Shooting with a truncated series for a quadratic-plus-quartic potential in three dimensions

(a) A particle in three dimensions has H = −∇² + V with V = 9r⁴ − 4r² (ħ²/2m = 1). E₀ is its lowest energy. Enclose E₀ with a few terms of a Taylor series.
(b) As in (a), with V = 9r⁴ − 9r².

(a) The ground state has no node, so work among radial states. Here ∇²ψ = ψ″ + 2ψ′/r, with weight r².

Solve (H − E)Pφ = 0 by a series P = Σcₙrⁿ with c₀ = 1, and cut it off, leaving (H − E)Pφ = Rφ. If P > 0 and R ≥ 0, Barta's inequality gives E₀ ≥ E. If R ≤ 0 up to a first zero of P, then Pφ cut off there is a trial state, and E₀ ≤ E.

With E = 5 and φ = e^(−3r²/4), n(n + 1)cₙ = (3n − 13/2)cₙ₋₂ − (25/4)cₙ₋₄ + 9cₙ₋₆. So c₂ = (−1/2)/6 = −1/12, c₄ = (−11/24 − 25/4)/20 = −161/480 and c₆ = (−3703/960 + 25/48 + 9)/42 = 5437/40320. Stopping there,
  P = 5437r⁶/40320 − 161r⁴/480 − r²/12 + 1 = (r² − 2)²(5437r²/40320 + 257/1260) + 649r²/3360 + 58/315 > 0
  R = 5437r¹⁰/4480 − 622789r⁸/161280 + 8539r⁶/2304 = (5437/4480)r⁶(r² − 5/3)² + 29651r⁸/161280 + 1801r⁶/5376 ≥ 0
so E₀ ≥ 5.

With E = 25/4 and φ = e^(−2r²), n(n + 1)cₙ = (8n − 41/4)cₙ₋₂ − 20cₙ₋₄ + 9cₙ₋₆. So c₂ = (23/4)/6 = 23/24, c₄ = (667/32 − 20)/20 = 27/640 and c₆ = (4077/2560 − 115/6 + 9)/42 = −9407/46080. Stopping there,
  P(2) = 1 + 23/6 + 27/40 − 9407/720 < 0
  −R = 9407r¹⁰/5120 − 51409r⁸/11520 + 117653r⁶/36864 = (9407/5120)r⁶(r² − 5/4)² + 12043r⁸/92160 + 47297r⁶/147456 ≥ 0 up to r = 2
so E₀ ≤ 25/4 = 6.25.

So 5.00 ≤ E₀ ≤ 6.25, a gap of 19% of the zero-point energy (6.50). Numerically (uncertified) E₀ ≈ 6.058. On the same scale the lower bound misses it by 16%, and the upper by 3.0%.

(b) With E = 2 and φ = e^(−r²), n(n + 1)cₙ = (4n − 4)cₙ₋₂ − 13cₙ₋₄ + 9cₙ₋₆. So c₂ = 4/6 = 2/3, c₄ = (8 − 13)/20 = −1/4, c₆ = (−5 − 26/3 + 9)/42 = −1/9 and c₈ = (−28/9 + 13/4 + 6)/72 = 221/2592. Stopping there,
  P = 221r⁸/2592 − r⁶/9 − r⁴/4 + 2r²/3 + 1 = (r² − 2)²(221r⁴/2592 + 149r²/648 + 1/4) + 17r⁴/216 + 121r²/162 > 0
  R = 221r¹²/288 − 5465r¹⁰/2592 + 163r⁸/72 = (221/288)r⁸(r² − 3/2)² + 251r¹⁰/1296 + 619r⁸/1152 ≥ 0
so E₀ ≥ 2.

With E = 15/4 and φ = e^(−7r²/4), n(n + 1)cₙ = (7n − 29/4)cₙ₋₂ − (85/4)cₙ₋₄ + 9cₙ₋₆. So c₂ = (27/4)/6 = 9/8, c₄ = (747/32 − 85/4)/20 = 67/640 and c₆ = (9313/2560 − 765/32 + 9)/42 = −4121/15360. Stopping there,
  P(2) = 1 + 9/2 + 67/40 − 4121/240 < 0
  −R = 12363r¹⁰/5120 − 408173r⁸/61440 + 21213r⁶/4096 = (12363/5120)r⁶(r² − 4/3)² + r⁶(54451/61440 − 12557r²/61440) ≥ 0 up to r = 2
so E₀ ≤ 15/4 = 3.75.

So 2.00 ≤ E₀ ≤ 3.75, a gap of 31% of the zero-point energy (5.61). Numerically (uncertified) E₀ ≈ 3.359. On the same scale the lower bound misses it by 24%, and the upper by 7.0%.